Charge transfer with three strictly correlated electrons on 9 sites of a face-centred cubic lattice

A finite lattice model has three electrons, at most two per site. With coordinates in units of 1/√2, the sites are A (0,0,0), B (1,0,1), C (1,1,2), D (0,1,3), E (1,2,3), F (2,3,3), G (1,1,4), H (0,2,4), J (1,3,4). The Coulomb pair energy 36/r is rounded to w = 36, 25, 21, 18, 16, 14, 12, 11, 11, 10 at squared distances r² = 1, 2, 3, 4, 5, 7, 9, 10, 11, 13. A pair on one site has w = 50. For 0 ≤ x ≤ 0.5 the mean occupations are ρ = A 0.1, B x, C 0.2, D 0.1 + x, E 0.4, F 0.4, G 0.3, H 0.5 − x, J 1 − x. A plan is a mixture of configurations (lists of occupied sites) with these means, and V(x) is the least mean repulsion of any plan.

The pair energies are
   A  B  C  D  E  F  G  H  J
A 50 36 21 16 14 11 12 11 10
B    50 36 21 18 14 16 14 12
C       50 36 36 21 25 21 18
D          50 36 18 36 36 21
E             50 36 36 36 36
F                50 21 21 36
G                   50 36 25
H                      50 36
J                         50

Lower bounds. For a potential u on the sites, let c be the least of repulsion minus summed u over the 156 configurations. Averaging over a plan gives V(x) ≥ c + Σ u_i ρ_i(x), a line of slope u_B + u_D − u_H − u_J. Each u below is optimal at the stated x, and a configuration that attains c is in brackets.
1. At x = 0, u = (0, 6, 19, 30, 52, 37, 37, 48, 52) has c = 60 − 104 = −44 (AEJ) and Σuρ = 129.5 − 64x, so V ≥ 85.5 − 64x.
2. At x = 0.5, u = (0, 8, 25, 33, 45, 25, 30, 26, 26) has c = 45 − 58 = −13 (ADF) and Σuρ = 84.3 − 11x, so V ≥ 71.3 − 11x.
3. Lines 1 and 2 cross at x ≈ 0.27, where u = (0, 6, 21, 33, 49, 31, 36, 36, 36) has c = 60 − 85 = −25 (AEJ) and Σuρ = 104.3 − 33x, so V ≥ 79.3 − 33x.
4. Lines 1 and 3 cross at x = 0.2, where u = (0, 6, 21, 33, 49, 31, 36, 43, 43) has c = 60 − 92 = −32 (AEJ) and Σuρ = 114.8 − 47x, so V ≥ 82.8 − 47x.
5. Lines 2 and 3 cross at x ≈ 0.36, where u = (0, 7, 22, 34, 46, 28, 33, 33, 33) has c = 47 − 67 = −20 (ADJ) and Σuρ = 96.8 − 25x, so V ≥ 76.8 − 25x.
6. Lines 1 and 4 cross at x ≈ 0.16, where u = (0, 6, 22, 33, 51, 33, 37, 44, 45) has c = 60 − 96 = −36 (AEJ) and Σuρ = 119.4 − 50x, so V ≥ 83.4 − 50x.
7. Lines 3 and 5 cross at x ≈ 0.31, where u = (0, 6, 21, 33, 46, 28, 33, 33, 33) has c = 47 − 66 = −19 (ADJ) and Σuρ = 96.5 − 27x, so V ≥ 77.5 − 27x.
8. Lines 2 and 5 cross at x ≈ 0.39, where u = (0, 7, 24, 34, 46, 28, 31, 29, 31) has c = 47 − 65 = −18 (ADJ) and Σuρ = 92.6 − 19x, so V ≥ 74.6 − 19x.
9. Lines 2 and 8 cross at x ≈ 0.41, where u = (0, 7, 24, 33, 45, 25, 30, 27, 27) has c = 45 − 58 = −13 (ADF) and Σuρ = 85.6 − 14x, so V ≥ 72.6 − 14x.

Upper bounds. At both ends, and wherever the highest line changes, a plan attains it:
x = 0: 0.3 EHJ + 0.3 FGJ + 0.2 CHJ + 0.1 AEJ + 0.1 DFJ costs 0.3·108 + 0.3·82 + 0.2·75 + 0.1·60 + 0.1·75 = 85.5.
Lines 1 and 6, x = 2.1/14 = 0.15: 0.25 DFJ + 0.2 CHJ + 0.15 BEJ + 0.15 EGJ + 0.15 FGH + 0.1 AEJ costs 0.25·75 + 0.2·75 + 0.15·66 + 0.15·97 + 0.15·78 + 0.1·60 = 75.9.
Lines 6 and 4, x = 0.6/3 = 0.2: 0.2 BEJ + 0.2 DFJ + 0.2 FGH + 0.1 AEJ + 0.1 CGJ + 0.1 CHJ + 0.1 DEJ costs 0.2·66 + 0.2·75 + 0.2·78 + 0.1·60 + 0.1·68 + 0.1·75 + 0.1·93 = 73.4.
Lines 4 and 3, x = 3.5/14 = 0.25: 0.25 BEJ + 0.2 CGJ + 0.15 DFH + 0.15 DFJ + 0.1 AEJ + 0.1 FGH + 0.05 DEJ costs 0.25·66 + 0.2·68 + 0.15·75 + 0.15·75 + 0.1·60 + 0.1·78 + 0.05·93 = 71.05.
Lines 3 and 7, x = 1.8/6 = 0.3: 0.3 BEJ + 0.2 CGJ + 0.2 DFH + 0.1 AEJ + 0.1 DFG + 0.1 DFJ costs 0.3·66 + 0.2·68 + 0.2·75 + 0.1·60 + 0.1·75 + 0.1·75 = 69.4.
Lines 7 and 5, x = 0.7/2 = 0.35: 0.35 BEJ + 0.2 DFG + 0.1 ADJ + 0.1 CFH + 0.1 CGJ + 0.05 DEJ + 0.05 DFH + 0.05 DFJ costs 0.35·66 + 0.2·75 + 0.1·47 + 0.1·63 + 0.1·68 + 0.05·93 + 0.05·75 + 0.05·75 = 68.05.
Lines 5 and 8, x = 2.2/6 = 11/30: 1/3 BEJ + 7/30 DFG + 2/15 CFH + 0.1 ADJ + 1/15 CGJ + 1/15 DEJ + 1/30 BDJ + 1/30 DFJ costs (1/3)·66 + (7/30)·75 + (2/15)·63 + 0.1·47 + (1/15)·68 + (1/15)·93 + (1/30)·54 + (1/30)·75 = 2029/30.
Lines 8 and 9, x = 2/5 = 0.4: 0.3 BEJ + 0.2 DFG + 0.1 ADJ + 0.1 BDJ + 0.1 CFH + 0.1 CGJ + 0.1 DEF costs 0.3·66 + 0.2·75 + 0.1·47 + 0.1·54 + 0.1·63 + 0.1·68 + 0.1·90 = 67.
Lines 9 and 2, x = 1.3/3 = 13/30: 7/30 BEJ + 0.2 BDJ + 2/15 CGJ + 2/15 DEF + 2/15 DFG + 1/15 ADF + 1/15 CFH + 1/30 AEG costs (7/30)·66 + 0.2·54 + (2/15)·68 + (2/15)·90 + (2/15)·75 + (1/15)·45 + (1/15)·63 + (1/30)·62 = 998/15.
x = 0.5: 0.3 BDJ + 0.2 DEF + 0.1 ADF + 0.1 BEG + 0.1 BEJ + 0.1 CFG + 0.1 CGJ costs 0.3·54 + 0.2·90 + 0.1·45 + 0.1·70 + 0.1·66 + 0.1·67 + 0.1·68 = 65.8.
Mixing neighbouring plans attains it in between, so V is exact throughout. Its greatest sag below its end-to-end chord is 4.6, and relative to that the largest gap was 46% with 2 lines, 15% with 3, 8.9% with 4, 3.4% with 5 to 7 and 1.4% with 8.

At a kink two potentials are optimal, so their difference stops a combination of counts n from fluctuating:
x | slope | in every optimal plan
0.15 | −64 → −50 | 3n(CD) − n(E) − 4n(FH) − 7n(J) = −8, and also n(EFHJ) = 2
0.2 | −50 → −47 | 2n(ABD) + n(CGH) = 2
0.25 | −47 → −33 | n(HJ) = 1
0.3 | −33 → −27 | n(ABCD) = 1
0.35 | −27 → −25 | n(BCD) = 1
11/30 | −25 → −19 | n(C) − n(GJ) − 2n(H) = −1
0.4 | −19 → −14 | n(ABC) − n(H) − 2n(F) − 3n(J) = −2, and also n(FJ) = 1
13/30 | −14 → −11 | n(BC) − n(HJ) = 0
For any bias b between −64 and −50, V(x) − bx is least at x = 0.15.